First hole band in a continuum model of alternately twisted trilayer WS₂ at 2.5°

Take a moiré period of 7.3 nm and a mass of 0.4 mₑ, rounded so that a wave p = (h, j), in reciprocal vectors 60° apart, costs 94|p|² = 94(h² + hj + j²) meV. Summing over g = (1, 0), (−1, 1), (0, −1), and with illustrative couplings, one valley's holes see −16 Σ cos(g·r + 90°) in layer 1, −32 Σ cos(g·r − 90°) in layer 2 and −16 Σ cos(g·r + 90°) in layer 3. Tunnelling out of layer 2 multiplies by −24 Σ exp(iq·r), over q = (−1/3, −1/3), (2/3, −1/3), (−1/3, 2/3). Bloch vector k has p = k + G + K in layers 1 and 3 and k + G − K in layer 2, with K = (1/3, 1/3). G is any reciprocal vector. With bands E₁(k) ≤ E₂(k) ≤ …, bound the first one's width W and the gap Δ = min E₂ − max E₁, and test whether the band is topological.

Bounds not marked as approximate are rounded outwards (lower ones down, upper ones up), scaled squared distances up and margins down. Percentages and bounds on W and Δ come from the printed numbers.

The potential is at least −83.2 and the tunnelling at most 101.9 in norm, so H ≥ 94|p|² − 185.1. Using that on the waves beyond a cutoff, in the Schur complement, gives a lower matrix to set against Ritz's. At Γ and ±K, combine each wave with its turns by 120°, which takes (1, 0) to (−1, 1), and by 240°, weighted by 1, ωᵐ and ω²ᵐ, with ω = exp(2πi/3). H conserves this rotation index m, and the waves with |p|² ≤ 1/3 give these small matrices:

k | m | layer: diagonal entry | size of coupling | lowest level ≤ | with more waves
Γ | 0 | 1: 94/3 − 16 cos 90° = 94/3; 2: 94/3 − 32 cos 90° = 94/3; 3: 94/3 − 16 cos 90° = 94/3 | 48, 48 | −36.5 | [−44.5, −44.4]
Γ | 1 | 1: 94/3 − 16 cos 210° ≈ 45.19; 2: 94/3 − 32 cos 210° ≈ 59.05; 3: 94/3 − 16 cos 210° ≈ 45.19 | 24, 24 | 17.5 | [−6.8, −6.7]
Γ | 2 | 1: 94/3 − 16 cos 330° ≈ 17.48; 2: 94/3 − 32 cos 330° ≈ 3.62; 3: 94/3 − 16 cos 330° ≈ 17.48 | 24, 24 | −24.0 | [−28.1, −28.0]
K | 0 | 1: 94/3 − 16 cos 90° = 94/3; 2: 0; 3: 94/3 − 16 cos 90° = 94/3 | 24√3, 24√3 | −45.1 | [−56.0, −55.9]
K | 1 | 1: 94/3 − 16 cos 330° ≈ 17.48; 3: 94/3 − 16 cos 330° ≈ 17.48 | 0 | 17.5 | [−5.1, −5.0]
K | 2 | 1: 94/3 − 16 cos 210° ≈ 45.19; 3: 94/3 − 16 cos 210° ≈ 45.19 | 0 | 45.2 | [4.0, 4.1]
−K | 0 | 1: 0; 2: 94/3 − 32 cos 90° = 94/3; 3: 0 | 24√3, 24√3 | −45.1 | [−53.7, −53.6]
−K | 1 | 2: 94/3 − 32 cos 330° ≈ 3.62 | – | 3.7 | [−20.6, −20.5]
−K | 2 | 2: 94/3 − 32 cos 210° ≈ 59.05 | – | 59.1 | [8.4, 8.5]

In the whole zone |k| ≤ 1/√3, and one lower matrix serves for all levels below −4 if the omitted waves lie higher:

waves | omitted waves at least | upper − lower for E₁ and E₂ at the corners
36 | 94(√(13/3) − 1/√3)² − 185.1 ≈ 28 | up to about 16
63 | 94(√(19/3) − 1/√3)² − 185.1 ≈ 168 | up to about 0.058
108 | 94(√(31/3) − 1/√3)² − 185.1 ≈ 469 | up to about 0.00015

The rotations and a mirror with complex conjugation leave 1/6 of the zone, a triangle with corners Γ = (0, 0), K′ = (2/3, −1/3) and K = (1/3, 1/3) (K′ is equivalent to −K). Cut it into cells, and let μ ≤ E₁ be the lower matrix's least eigenvalue. For any point c, μ − 94|k − c|² is concave in k, so its least value at the corners bounds the whole cell. With rounded entries, four triangles give E₁ ≥ −59.6:

corners | μ there | c | 94 × squared distance to c | least difference
Γ, (1/3, −1/6), (1/6, 1/6) | −44.5, −50.8, −52.0 | (0.24, 0.03) | 6.2, 2.8, 1.4 | −53.6
(1/6, 1/6), (1/3, −1/6), K | −52.0, −50.8, −56.0 | (0.33, 0.14) | 2.2, 8.8, 3.6 | −59.6
(1/3, −1/6), (1/2, 0), K | −50.8, −54.0, −56.0 | (0.33, 0.14) | 8.8, 2.4, 3.6 | −59.6
(1/3, −1/6), K′, (1/2, 0) | −50.8, −53.7, −54.0 | (0.56, −0.16) | 5.0, 2.2, 1.9 | −55.9

From above, freeze each cell's lowest state at its centre. Its energy is convex in k, so the corners prove E₁ ≤ −41.3:

corners | frozen state's energy there
Γ, (1/6, −1/12), (1/6, 1/6) | −41.3, −45.1, −48.5
(1/6, −1/12), (1/3, −1/6), (1/6, 1/6) | −45.7, −48.6, −47.6
(1/6, 1/6), (1/3, −1/6), K | −51.2, −42.9, −52.2
(1/3, −1/6), K′, K | −47.7, −46.9, −44.1

E₂ is bounded from below like E₁, after adding to the lower matrix a large multiple of the projector on the centre's lowest state, which has rank one. Conversely, E₁ ≤ −55.91864 at K, E₁ ≥ −44.42927 at Γ and E₂ ≤ −28.04417 at Γ, so Δ ≤ 16.38510 and W ≥ 11.48937. The slack is the distance to that, as a share of it. Now bisect the worst cell repeatedly, each half keeping its parent's bound if that is better. Here the corner values and distances aren't rounded.

triangles, at most | min E₁ ≥ | max E₁ ≤ | min E₂ ≥ | W ≤ | slack | time
4 | −59.6 | −41.3 | −30.0 | 18.3 | 59% | 0.3 s
16 | −55.948 | −44.399 | −28.045 | 11.549 | 0.52% | 1.3 s
64 | −55.91870 | −44.42925 | −28.04489 | 11.48945 | 0.00070% | 3.3 s

So 11.48937 ≤ W ≤ 11.48945 and 16.38436 ≤ Δ ≤ 16.38510 meV. The band is isolated, with Δ/W ≥ 1.4, and has m = 0, 0 and 0 at Γ, K and −K. Up to sign, their sum is the Chern number modulo 3, so that is a multiple of 3, perhaps zero.

As the bias (half of which is added to layer 1, and half taken from the last layer) varies from its 0 meV, these are the lowest state's m and the least margin by which it lies below the next:

bias | Γ | K | −K
0 | 0, by 16 | 0, by 50 | 0, by 33
5 | 0, by 16 | 0, by 50 | 0, by 33
15 | 0, by 16 | 0, by 49 | 0, by 33
40 | 0, by 16 | 0, by 41 | 0, by 36
80 | 0, by 13 | 0, by 29 | 0, by 46